Charge transfer with three strictly correlated electrons on 9 sites of a triangular lattice

A finite lattice model has three electrons, at most one per site. Along two unit vectors at 60°, the sites are A (1,0), B (0,1), C (1,1), D (4,0), E (6,0), F (4,1), G (4,2), H (5,2), J (4,3):

   A     D   E
  B C     F
           G H
            J

The Coulomb pair energy 60/r is rounded to w = 60, 35, 30, 23, 20, 17, 15, 14, 13, 12, 12, 11, 11 at squared distances r² = 1, 3, 4, 7, 9, 13, 16, 19, 21, 25, 27, 28, 31. For 0 ≤ x ≤ 0.7 the mean occupations are ρ = A 0.4, B 0.2, C x, D 0.7 − x, E 0.8 − x, F 0.2, G x, H 0.2, J 0.5. A plan is a mixture of configurations (lists of occupied sites) with these means, and V(x) is the least mean repulsion of any plan.

The pair energies are
   B  C  D  E  F  G  H  J
A 60 60 20 12 17 14 11 12
B    60 17 11 15 13 11 11
C       23 13 20 17 13 14
D          30 60 30 23 20
E             35 30 35 23
F                60 35 30
G                   60 60
H                      60

Lower bounds. For a potential u on the sites, let c be the least of repulsion minus summed u over the 84 configurations. Averaging over a plan gives V(x) ≥ c + Σ u_i ρ_i(x), a line of slope u_C + u_G − u_D − u_E. Each u below is optimal at the stated x, and a configuration that attains c is in brackets.
1. At x = 0, u = (3, 0, 6, 29, 25, 32, 24, 18, 15) has c = 54 − 50 = 4 (ADH) and Σuρ = 59 − 24x, so V ≥ 63 − 24x.
2. At x = 0.7, u = (31, 28, 36, 6, 0, 14, 41, 30, 31) has c = 91 − 108 = −17 (ACG) and Σuρ = 46.5 + 71x, so V ≥ 29.5 + 71x.
3. Lines 1 and 2 cross at x ≈ 0.35, where u = (3, 0, 7, 30, 25, 38, 61, 54, 51) has c = 54 − 87 = −33 (ADH) and Σuρ = 86.1 + 13x, so V ≥ 53.1 + 13x.
4. Lines 1 and 3 cross at x ≈ 0.27, where u = (3, 0, 7, 30, 25, 38, 30, 23, 20) has c = 54 − 56 = −2 (ADH) and Σuρ = 64.4 − 18x, so V ≥ 62.4 − 18x.
5. Lines 2 and 3 cross at x ≈ 0.41, where u = (31, 27.5, 36, 6.5, 0, 14, 37.5, 30, 27.5) has c = 91 − 104.5 = −13.5 (ACG) and Σuρ = 45 + 67x, so V ≥ 31.5 + 67x.

Upper bounds. At both ends, and wherever the highest line changes, a plan attains it:
x = 0: 0.4 DEJ + 0.2 ADH + 0.1 AEF + 0.1 AEJ + 0.1 BDE + 0.1 BEF costs 0.4·73 + 0.2·54 + 0.1·64 + 0.1·47 + 0.1·58 + 0.1·61 = 63.
Lines 1 and 4, x = 0.6/6 = 0.1: 0.3 DEJ + 0.2 ADH + 0.1 AEF + 0.1 AEG + 0.1 BDJ + 0.1 BEF + 0.1 CEJ costs 0.3·73 + 0.2·54 + 0.1·64 + 0.1·56 + 0.1·48 + 0.1·61 + 0.1·50 = 60.6.
Lines 4 and 3, x = 9.3/31 = 0.3: 0.2 ADH + 0.2 CEG + 0.1 AEG + 0.1 AFJ + 0.1 BDJ + 0.1 BFJ + 0.1 CEJ + 0.1 DEJ costs 0.2·54 + 0.2·60 + 0.1·56 + 0.1·59 + 0.1·48 + 0.1·56 + 0.1·50 + 0.1·73 = 57.
Lines 3 and 5, x = 21.6/54 = 0.4: 0.3 CEG + 0.2 AFJ + 0.2 BDJ + 0.1 ADH + 0.1 AGH + 0.1 CEJ costs 0.3·60 + 0.2·59 + 0.2·48 + 0.1·54 + 0.1·85 + 0.1·50 = 58.3.
Lines 5 and 2, x = 2/4 = 0.5: 0.2 AFJ + 0.2 BDJ + 0.2 CEG + 0.1 ACG + 0.1 AGH + 0.1 CEJ + 0.1 CGH costs 0.2·59 + 0.2·48 + 0.2·60 + 0.1·91 + 0.1·85 + 0.1·50 + 0.1·90 = 65.
x = 0.7: 0.3 ACG + 0.2 BFJ + 0.2 CGJ + 0.1 AGH + 0.1 CEJ + 0.1 CGH costs 0.3·91 + 0.2·56 + 0.2·91 + 0.1·85 + 0.1·50 + 0.1·90 = 79.2.
Mixing neighbouring plans attains it in between, so V is exact throughout. Its greatest sag below its end-to-end chord is 13.96, and relative to that the largest gap was 23% with 2 lines, 7.2% with 3 and 2.7% with 4.

At a kink two potentials are optimal, so their difference stops a combination of counts n from fluctuating:
x | slope | in every optimal plan
0.1 | −24 → −18 | 6n(FG) + 5n(HJ) + n(CD) = 6, and also n(CDFG) = 1
0.3 | −18 → 13 | n(GHJ) = 1
0.4 | 13 → 67 | 105n(C) + 103n(A) + 102n(B) − n(FH) − 3n(E) = 102, and also n(ABC) = 1
0.5 | 67 → 71 | 7n(GJ) + n(B) − n(D) = 7, and also n(GJ) = 1
For any bias b between 13 and 67, V(x) − bx is least at x = 0.4.